Quantum free energy of scalar vibrations on a three-dimensional net with coordination 4 and 6 at T = 1/4

The infinite net has sites A, B, C and D in each cell (r₁,r₂,r₃). The bonds are A–B, A–C, A–D(0,0,−1), A–D(1,0,−1), B–B(1,0,0), B–D, C–D, C–D(0,1,0), C–D(1,1,0) and their translates, where a bare letter means cell 0. Each site has one displacement u, with mass 1. Bonds have energy ½κ(u − u′)², with κ = 1 on every bond. With ħ and Boltzmann's constant 1, bound W, the excess of the quantum over the classical free energy per mode.

Bounds are rounded outwards (lower ones down, upper ones up), and the gaps between them come from the printed numbers.

W is the mean of g = T ln(sinh y/y), y = 2√x, over the eigenvalues x = ω² of D, the matrix of force constants. As a sum of T ln(1 + x/ν²) over Matsubara frequencies ν, g(x) has derivatives of alternating sign. The absolute entries of D map the site weights (3, 2, 3, 5) to (27, 20, 30, 47), at most 10 times as much, so x ≤ 10.

Summing the squares in a row of Dᵏ gives the diagonal of D²ᵏ.
At A, D²: 4² + 4×1² = 20; D⁴: 20² + 2×10² + 2×8² + 2×2² + 12×1² = 748; D⁶: 116² + 2×86² + 2×56² + 2×28² + 6×14² + 4×13² + 2×11² + 14×2² + 18×1² = 38256.
At B, D²: 4² + 4×1² = 20; D⁴: 20² + 10² + 3×8² + 2² + 12×1² = 708; D⁶: 114² + 86² + 56² + 2×55² + 26² + 6×13² + 4×12² + 2×11² + 5×2² + 26×1² = 32132.
At C, D²: 4² + 4×1² = 20; D⁴: 20² + 3×10² + 8² + 2×2² + 14×1² = 786; D⁶: 118² + 3×86² + 56² + 28² + 26² + 12×14² + 2×13² + 2×3² + 12×2² + 22×1² = 43486.
At D, D²: 6² + 6×1² = 42; D⁴: 42² + 6×10² + 3×2² + 12×1² = 2388; D⁶: 312² + 6×86² + 2×31² + 28² + 4×16² + 4×14² + 2×13² + 2×12² + 2×3² + 15×2² + 20×1² = 146958.

For k = 0, 1, …, the moments mₖ = ⟨xᵏ⟩ begin 1, 9/2, 51/2, 165, 2315/2, 17089/2, 65208, 1018033/2. The means of (10 − x)xᵏ begin 11/2, 39/2, 90, 985/2, 6061/2, 20237.

A Gauss, Radau or Lobatto rule replaces the spectrum by a few weighted nodes with the same moments up to order K, fixing none, one or both ends of x's range as nodes. The others are the roots of a polynomial that is orthogonal under the weight which vanishes at those ends. The rule integrates a Hermite interpolant of g, whose remainder has one sign, so rules with a node at 0 give lower bounds and the others upper bounds.
K = 1: Lobatto gives (11/20) g(0) + (9/20) g(10), so W ≥ 0.426.
   Gauss gives g(9/2), so W ≤ 0.527.
K = 2: Radau gives (7/34) g(0) + (27/34) g(17/3), so W ≥ 0.497.
   Radau gives (121/142) g(39/11) + (21/142) g(10) ≈ 0.371992 + 0.140011, so W ≤ 0.513.
K = 3: Lobatto gives (51/400) g(0) + 0.784643 g(60/13) + (123/1400) g(10) ≈ 0 + 0.42087 + 0.08318, so W ≥ 0.5040.
   Gauss, from the roots of 7x² − 67x + 123, gives 0.56187 g((67 − √1045)/14) + 0.43813 g((67 + √1045)/14) ≈ 0.18344 + 0.32435, so W ≤ 0.5078.
K = 4: Radau, from the roots of 123x² − 1335x + 3055, gives (184/3055) g(0) + 0.60956 g(3.2790) + 0.330214 g(7.57464) ≈ 0 + 0.250045 + 0.256386, so W ≥ 0.50643.
   Radau, from the roots of 459x² − 3815x + 6015, gives 0.4530 g(2.115) + 0.50686 g(6.1968) + 0.040102 g(10) ≈ 0.12965 + 0.33964 + 0.03797, so W ≤ 0.50726.
K = 5: Lobatto, from the roots of 6015x² − 59079x + 120755, gives 0.04427 g(0) + 0.5430960 g(2.900498) + 0.390299 g(6.92145) + 0.022331 g(10) ≈ 0 + 0.201805 + 0.283757 + 0.021142, so W ≥ 0.50670.
   Gauss, from the roots of 276x³ − 3831x² + 14851x − 14679, gives 0.264344 g(1.51753) + 0.4939292 g(4.402833) + 0.241727 g(7.96007) ≈ 0.056943 + 0.255478 + 0.194541, so W ≤ 0.50697.
K = 6: Radau, from the roots of 29358x³ − 449517x² + 2035713x − 2604947, gives 0.02413 g(0) + 0.364580 g(2.17843) + 0.4053902 g(5.021114) + 0.2059014 g(8.112027) ≈ 0 + 0.1069652 + 0.2319156 + 0.1679818, so W ≥ 0.506862.
   Radau, from the roots of 53462x³ − 689813x² + 2442297x − 2158483, gives 0.2140198 g(1.335246) + 0.4917875 g(3.990708) + 0.284875 g(7.5769) + 0.00931805 g(10) ≈ 0.0412162 + 0.2356564 + 0.2212319 + 0.0088218, so W ≤ 0.506927.

Gaps are relative to the last row's midpoint, W ≈ 0.507, and K = 9 is skipped.
K | W ≥ | W ≤ | gap/W
6 | 0.506862 | 0.506927 | 0.013%
7 | 0.506883 | 0.506906 | 0.0045%
8 | 0.5068932 | 0.5069002 | 0.0014%
10 | 0.50689693 | 0.50689760 | 0.00013%
11 | 0.50689710 | 0.50689734 | 4.7×10⁻⁵%
These rules and 16 exact moments took 0.1 s. The Wigner–Kirkwood series begins 3/4 − 17/30 + 176/189 − 1852/945 ≈ −0.8452, with growing terms from the second on. At K = 8, knowing only x ≤ 20 gives W ≤ 0.5069027, and having no ceiling W ≤ 0.5069052, which multiply the gap by 1.4 and 1.7.

The derivatives of √x and ln x alternate too, so the K = 11 rules put the zero-point energy per mode at 1.02018 ≤ ⟨ω⟩/2 ≤ 1.02097. For the classical free energy T⟨ln(ω/T)⟩ they give only the upper bound 0.5133, since the lower rule has a node at ω = 0.